A nonomino in the magnetic field B = 2.5

· ■ · · ·
■ ■ ■ ■ ■
■ ■ ■ · ·

These unit squares have the origin at the picture's lower left corner. Bound the lowest eigenvalue λ₁ of the continuum (−i∇ − A)², with curl A = B and hard walls.

Bounds, including that on |A|, are rounded outwards (lower ones down, upper ones up). Percentages come from the printed bounds.

The flux is 2.5×9/2π = 3.58 quanta. Take A = B(−0.7y + 1, 0.3x − 0.5).

hull corner | A/B | squared
(5, 1) | (0.3, 1) | 1.09
(5, 2) | (−0.4, 1) | 1.16
(2, 3) | (−1.1, 0.1) | 1.22
(1, 3) | (−1.1, −0.2) | 1.25
(0, 2) | (−0.4, −0.5) | 0.41
(0, 0) | (1, −0.5) | 1.25
(3, 0) | (1, 0.4) | 1.16

So |A| ≤ 1.12B, and by the triangle inequality no √λₙ moves faster than 1.12 per unit of B. If the bound so carried for level n exceeds Ritz value n − 1, Lehmann–Goerisch restores tight lower bounds below n. Each step thus spends at least one level. At B = 0, where Lehmann–Goerisch starts the chain from Liu's bound on a higher level, 3.2180 ≤ λ₁ ≤ 3.2184. Each row carries one bound to the next field, checks it against the Ritz value below it, and encloses λ₁ there.

at the old B | new B | carried bound | Ritz | λ₁
λ₃₀ ≥ 50.62 | 0.02 | (√50.62 − 0.0224)² ≥ 50.30 | λ₂₉ ≤ 49.41 | 3.218 to 3.219
λ₂₇ ≥ 47.15 | 0.04 | (√47.15 − 0.0224)² ≥ 46.84 | λ₂₆ ≤ 46.21 | 3.218 to 3.219
λ₂₅ ≥ 44.67 | 0.06 | (√44.67 − 0.0224)² ≥ 44.37 | λ₂₄ ≤ 43.73 | 3.218 to 3.219
λ₂₂ ≥ 42.01 | 0.08 | (√42.01 − 0.0224)² ≥ 41.72 | λ₂₁ ≤ 40.54 | 3.218 to 3.219
λ₂₁ ≥ 40.21 | 0.1 | (√40.21 − 0.0224)² ≥ 39.92 | λ₂₀ ≤ 39.42 | 3.218 to 3.220
λ₂₀ ≥ 38.84 | 0.18 | (√38.84 − 0.0896)² ≥ 37.73 | λ₁₉ ≤ 36.98 | 3.221 to 3.222
λ₁₉ ≥ 36.61 | 0.2 | (√36.61 − 0.0224)² ≥ 36.33 | λ₁₈ ≤ 35.84 | 3.221 to 3.223
λ₁₈ ≥ 35.42 | 0.28 | (√35.42 − 0.0896)² ≥ 34.36 | λ₁₇ ≤ 33.95 | 3.225 to 3.227
λ₁₇ ≥ 33.65 | 0.48 | (√33.65 − 0.224)² ≥ 31.10 | λ₁₆ ≤ 30.56 | 3.240 to 3.241
λ₁₆ ≥ 30.32 | 0.5 | (√30.32 − 0.0224)² ≥ 30.07 | λ₁₅ ≤ 29.65 | 3.242 to 3.243
λ₁₅ ≥ 29.52 | 0.64 | (√29.52 − 0.1568)² ≥ 27.84 | λ₁₄ ≤ 27.47 | 3.257 to 3.259
λ₁₄ ≥ 27.31 | 0.72 | (√27.31 − 0.0896)² ≥ 26.38 | λ₁₃ ≤ 25.97 | 3.268 to 3.269
λ₁₃ ≥ 25.79 | 0.86 | (√25.79 − 0.1568)² ≥ 24.22 | λ₁₂ ≤ 24.05 | 3.290 to 3.291
λ₁₂ ≥ 23.80 | 0.98 | (√23.80 − 0.1344)² ≥ 22.50 | λ₁₁ ≤ 22.33 | 3.311 to 3.312
λ₁₁ ≥ 22.14 | 1.08 | (√22.14 − 0.112)² ≥ 21.09 | λ₁₀ ≤ 20.88 | 3.331 to 3.332
λ₁₀ ≥ 20.81 | 1.3 | (√20.81 − 0.2464)² ≥ 18.62 | λ₉ ≤ 18.40 | 3.381 to 3.383
λ₉ ≥ 18.36 | 1.48 | (√18.36 − 0.2016)² ≥ 16.67 | λ₈ ≤ 16.44 | 3.429 to 3.431
λ₈ ≥ 16.39 | 1.66 | (√16.39 − 0.2016)² ≥ 14.79 | λ₇ ≤ 14.70 | 3.483 to 3.485
λ₇ ≥ 14.57 | 1.7 | (√14.57 − 0.0448)² ≥ 14.22 | λ₆ ≤ 14.11 | 3.496 to 3.498
λ₆ ≥ 14.00 | 1.94 | (√14.00 − 0.2688)² ≥ 12.06 | λ₅ ≤ 11.93 | 3.579 to 3.581
λ₅ ≥ 11.88 | 2.08 | (√11.88 − 0.1568)² ≥ 10.82 | λ₄ ≤ 10.63 | 3.632 to 3.634
λ₄ ≥ 10.58 | 2.24 | (√10.58 − 0.1792)² ≥ 9.446 | λ₃ ≤ 9.325 | 3.697 to 3.698
λ₃ ≥ 9.238 | 2.5 | (√9.238 − 0.2912)² ≥ 7.552 | λ₂ ≤ 6.098 | 3.81183 to 3.81241

After 23 steps with 1281 quintic functions (10 s), 3.81183 ≤ λ₁ ≤ 3.81241, a width of 0.098% of the magnetic shift, which is about 3.81241 − 3.2180 = 0.59441. Also 6.094 ≤ λ₂ ≤ 6.098. The Landau bound λ₁ ≥ B reaches 66% of λ₁, and the diamagnetic bound, which is the field-free 3.2180, reaches 84%. Uncertified, the field-free state has the position covariance C ≈ [0.297, 0.005; 0.005, 0.159], so its shift B² det C/tr C ≈ 0.647 in the best linear gauge is 1.09 times the true one.